Klein–Gordon levels of a spinless particle in a logarithmically softened charge, from both sides

In the continuum in three dimensions (ħ = c = 1, unit mass), (E − V)²ψ = (1 − ∇²)ψ with V = −0.2 ln(1 + 1/r). Bound the lowest positive E for ℓ = 0, ℓ = 1 and ℓ = 2. Errors are relative to the binding energy 1 − E.

Bounds are rounded outwards (lower ones down, upper ones up). Errors come from the printed numbers.

In each sector, and for any φ(r), completing a square gives 1 − ∇² ≥ M = 1 + φ′ + (2ℓ + 2)φ/r − φ². A solution needs (E − V)² ≥ M somewhere, and V ≤ 0, so E ≥ inf L with L = V + √M. From above, a trial energy E < 1 is at or above the level once ⟨(E − V)²⟩ ≥ 1 + ⟨p²⟩ in some state, so any reduced radial function u gives E ≤ ⟨V⟩ + √(1 + ⟨p²⟩ − ⟨V²⟩ + ⟨V⟩²). From a simple start, and with coefficients from convex optimization, each step adds the term that does best and can be rounded and proved in interval arithmetic, with near ties going to the shorter formula. A few of the others, picked by rank, are compared with it, using unrounded and uncertified optima. The tables give L at a few radii, the lower bound's error, and the time to round and prove it. Errors are measured from the middle of a validated node count's interval.

Take ℓ = 0. As V ≥ −0.2/r, N = ½ + √(0.25 − 0.04) ≈ 0.958258 gives E ≥ N/√(N² + 0.04) ≥ 0.9789 (32%).
1. With φ = 0.17, M = 0.34/r + 0.9711 and L ≥ 0.9828, tightest at r ≈ 5.0.
2. Adding r/(1 + r) removes 97% of the error. That gain would be 87% as large with 1/(0.5 + r) and 52% with 1/(5 + r). With φ = 0.0745 + 0.10366r/(1 + r), M = 0.149/r + 0.99444975 + 0.31098/(1 + r) − 0.01544534r/(1 + r) − 0.10366r/(1 + r)² − 0.0107453956r²/(1 + r)² and L ≥ 0.983997, tightest at r ≈ 20.
3. Adding r/√(0.25 + r²) removes 76% of the error. That gain would be 86% as large with 1/(0.5 + r) and 15% with r/(20 + r). With φ = 0.0364 + 0.1045r/(1 + r) + 0.037084r/√(0.25 + r²), φ′ + 2φ/r = 0.0728/r + 0.1045(3 + 2r)/(1 + r)² + 0.074168(3 + 8r²)/(1 + 4r²)^(3/2) and L ≥ 0.9840273, tightest at r ≈ 3.2 and 14.
4. Adding r/(4 + r²) removes 74% of the error. That gain would be 90% as large with r/√(1 + r²) and 25% with 1/(10 + r). With φ = 0.0403 + 0.1088r/(1 + r) + 0.028873r/√(0.25 + r²) + 0.00327r/(4 + r²), φ′ + 2φ/r = 0.0806/r + 0.1088(3 + 2r)/(1 + r)² + 0.057746(3 + 8r²)/(1 + 4r²)^(3/2) + 0.00327(12 + r²)/(4 + r²)² and L ≥ 0.9840346, tightest at r ≈ 1.4, 4.7 and 33.
A node count gives 0.98403710 < E < 0.98403711.
step | L(1) | L(4) | L(7.9) | L(14) | L(20) | error | time
1 | 1.0064 | 0.9830 | 0.9832 | 0.9839 | 0.9843 | 7.7% | 10 ms
2 | 0.985032 | 0.984000 | 0.984000 | 0.983998 | 0.983998 | 0.25% | 90 ms
3 | 0.984561 | 0.9840281 | 0.9840284 | 0.9840274 | 0.9840277 | 0.061% | 0.3 s
4 | 0.9840596 | 0.9840349 | 0.9840352 | 0.9840351 | 0.9840348 | 0.016% | 0.4 s
u = r e^(−0.16r) has ⟨p²⟩ = 16/625 = 0.0256, ⟨V⟩ ≈ −0.0284174 and ⟨V²⟩ ≈ 0.0012474, so the root is about 1.0125019 and E ≤ 0.984085 (0.30%). u = r^1.05 e^(−0.172r) has ⟨p²⟩ ≈ 0.02689455, ⟨V⟩ ≈ −0.02910174 and ⟨V²⟩ ≈ 0.00128009, so the root is about 1.01314430 and E ≤ 0.9840426 (0.034%). The Schrödinger level, near 0.984330 with its rest mass, is too high by about 1.8%.

Take ℓ = 1. As V ≥ −0.2/r, N = ½ + √(2.25 − 0.04) ≈ 1.98661 gives E ≥ N/√(N² + 0.04) ≥ 0.99497 (6.4%).
1. With φ = 0.096, M = 0.384/r + 0.990784 and L ≥ 0.99522, tightest at r ≈ 22.
2. Adding r/(1 + r) removes 98% of the error. That gain would be 99% as large with r/(4 + r²). With φ = 0.0473 + 0.049827r/(1 + r), M = 0.1892/r + 0.99776271 + 0.249135/(1 + r) − 0.0047136342r/(1 + r) − 0.049827r/(1 + r)² − 0.002482729929r²/(1 + r)² and L ≥ 0.99527198, tightest at r ≈ 16 and ∞.
3. Adding r/√(4 + r²) removes 95% of the error. That gain would be 94% as large with 1/(2 + r). With φ = 0.04325 + 0.049626r/(1 + r) + 0.00424315r/√(4 + r²), φ′ + 4φ/r = 0.173/r + 0.049626(5 + 4r)/(1 + r)² + 0.0169726(5 + r²)/(4 + r²)^(3/2) and L ≥ 0.995272761, tightest at r ≈ 18 and ∞.
A node count gives 0.9952728045 < E < 0.9952728046.
step | L(7) | L(15) | L(24) | L(38) | L(60) | error | time
1 | 0.995860 | 0.995251 | 0.995222 | 0.995249 | 0.995285 | 1.1% | 20 ms
2 | 0.99528103 | 0.99527200 | 0.99527215 | 0.99527233 | 0.99527234 | 0.017% | 0.1 s
3 | 0.995273175 | 0.995272769 | 0.995272768 | 0.995272783 | 0.995272787 | 0.00092% | 0.3 s
u = r² e^(−0.095r) has ⟨p²⟩ = 0.009025, ⟨V⟩ ≈ −0.009216197 and ⟨V²⟩ ≈ 0.000110343, so the root is about 1.004489719 and E ≤ 0.99527353 (0.015%). u = r^2.04 e^(−0.0968r) has ⟨p²⟩ ≈ 0.00900755182, ⟨V⟩ ≈ −0.00920854288 and ⟨V²⟩ ≈ 0.00010955511, so the root is about 1.00448135571 and E ≤ 0.9952728129 (0.00018%).

Take ℓ = 2. As V ≥ −0.2/r, N = ½ + √(6.25 − 0.04) ≈ 2.99199 gives E ≥ N/√(N² + 0.04) ≥ 0.997773 (2.6%).
1. With φ = 0.0654, M = 0.3924/r + 0.99572284 and L ≥ 0.9978231, tightest at r ≈ 47.
2. Adding r/(4 + r²) removes 99% of the error. That gain would be 98% as large with r/(2 + r). With φ = 0.065824 − 0.02996r/(4 + r²), M = 0.394944/r + 0.995667201024 − 0.20972/(4 + r²) + 0.00394417408r/(4 + r²) + 0.0590223984r²/(4 + r²)² and L ≥ 0.997830178, tightest at r ≈ 48.
A node count gives 0.9978302744 < E < 0.9978302745.
step | L(20) | L(33) | L(51) | L(74) | L(100) | error | time
1 | 0.9978842 | 0.9978291 | 0.9978234 | 0.9978280 | 0.9978333 | 0.33% | 20 ms
2 | 0.997830771 | 0.997830290 | 0.997830182 | 0.997830281 | 0.997830418 | 0.0044% | 0.1 s
u = r³ e^(−0.065r) has ⟨p²⟩ = 0.004225, ⟨V⟩ ≈ −0.0042781828 and ⟨V²⟩ ≈ 0.0000218285, so the root is about 1.0021085143 and E ≤ 0.997830332 (0.0027%). u = r^3.04 e^(−0.066r) has ⟨p²⟩ ≈ 0.00424227103, ⟨V⟩ ≈ −0.00428687155 and ⟨V²⟩ ≈ 0.00002186239, so the root is about 1.00211715179 and E ≤ 0.9978302803 (0.00027%).

Without the node counts, the best bounds above put the steps from one of these levels to the next between 0.0112301 and 0.0112383, and between 0.00255736 and 0.00255752.